Random isotopes in a harmonic hexagonal diamond lattice: the zero-point energy

Atoms of mass 1 on the infinite hexagonal diamond lattice (puckered honeycomb layers, joined by axial bonds) have one displacement x each. A site has 3 layer bonds and 1 axial bond. A bond costs ½K(x_i − x_j)², with K = 1 (layer) and 3 (axial). Independently, with probability 1/2, each atom has its mass multiplied by 1/9.
Bound the quantum ground-state energy per atom, e, with ħ = 1.

Bounds and ranges, including those in percent, are rounded outwards (lower ends down, upper ends up). Gaps and other percentages come from the printed bounds.

Let ξ = 1 or 9 be the factor on an atom's inverse mass, so that ξ_k = ⟨ξᵏ⟩ = 5, 41, 365, 3281, 29525. With D the force-constant matrix in mass-weighted coordinates, e = ½ tr √D per atom. This is 1.1614 to 1.1616 if every ξ = 1, and 3.4843 to 3.4847 if every ξ = 9. It is jointly concave in the ξ's and, as a trace norm, jointly convex in their square roots. By Jensen's inequality, the uniform crystal with ξ = 5 gives e ≤ 2.598, and that with ξ = 4 = ⟨√ξ⟩² gives e ≥ 2.322. The latter is also the energy of two pure domains, up to rounding.

At most μ₀ = 1 mode per atom can have ω > 0. The moments μ_k = tr Dᵏ per atom are sums over closed walks on the atoms. Staying has the weight 6/m, and stepping along a bond −K/m. Using one atom j times brings a factor ξ_j:
μ₁ = 6ξ₁ = 30
μ₂ = 36ξ₂ + 12ξ₁² = 1776
μ₃ = 216ξ₃ + 216ξ₁ξ₂ = 123120
μ₄ = 1296ξ₄ + 1728ξ₁ξ₃ + 948ξ₂² + 120ξ₁²ξ₂ = 9122364
μ₅ = 7776ξ₅ + 12960ξ₁ξ₄ + 15480ξ₂ξ₃ + 1800ξ₁²ξ₃ + 1800ξ₁ξ₂² = 705407400

Now 2e sums ω over the modes, and μ_k sums ω²ᵏ. By Hölder's inequality, e ≤ ½√(μ₀μ₁) ≤ 2.7387 and e ≥ ½√(μ₁³/μ₂) ≥ 1.9495. Polynomials that are nonnegative for ω ≥ 0 and have no odd power beyond ω, summed over the modes, do better:
(ω − 3)²(ω − 8)²(ω² + 22ω + 145) = ω⁶ − 170ω⁴ + 13465ω² − 63888ω + 83520 ≥ 0, so 127776e ≤ 83520μ₀ + 13465μ₁ − 170μ₂ + μ₃, or e ≤ 2.4158.
ω(ω − 5)²(ω − 9)²(241ω³ + 6748ω² + 66901ω + 246960) = 241ω⁸ − 53117ω⁶ + 4204351ω⁴ − 175695075ω² + 500094000ω ≥ 0, so 1000188000e ≥ 175695075μ₁ − 4204351μ₂ + 53117μ₃ − 241μ₄, or e ≥ 2.1447.

Such polynomials with n double roots need the moments up to μ_2n, and the best roots are Gauss nodes. The moments are exact, from an expansion in the fluctuations of ξ with the listed number of terms.
n | μ_2n/μ_(2n−1) | terms | e ≥ | e ≤ | gap/upper bound | seconds from n − 1 to n
2 | 74.1 | 224 | 2.147 | 2.410 | 11% | 0.003
3 | 79.8 | 1460 | 2.253 | 2.362 | 4.6% | 0.006
4 | 83.1 | 8792 | 2.296 | 2.350 | 2.3% | 0.02
5 | 85.2 | 51578 | 2.3173 | 2.3457 | 1.2% | 0.2
6 | 86.6 | 298164 | 2.3253 | 2.3434 | 0.77% | 0.8
7 | 87.5 | 1702206 | 2.3312 | 2.3421 | 0.47% | 5
In all, 2.3312 ≤ e ≤ 2.3421.

The random mixture lies 0.3% to 0.9% above two pure domains, so zero-point motion strictly favours demixing. At other probabilities, with n = 6 or the domains for the lower bound:
probability | μ₁ | μ₂ | e ≥ | e ≤ | excess over domains
0.1 | 10.8 | 362.88 | 1.3936 (domains) | 1.4025 | at most 0.64%
0.25 | 18 | 864 | 1.7421 (domains) | 1.7578 | at most 0.90%
0.75 | 42 | 2784 | 2.9069 | 2.9192 | 0.1% to 0.6%
0.9 | 49.2 | 3434.88 | 3.2520 (domains) | 3.2601 | at most 0.25%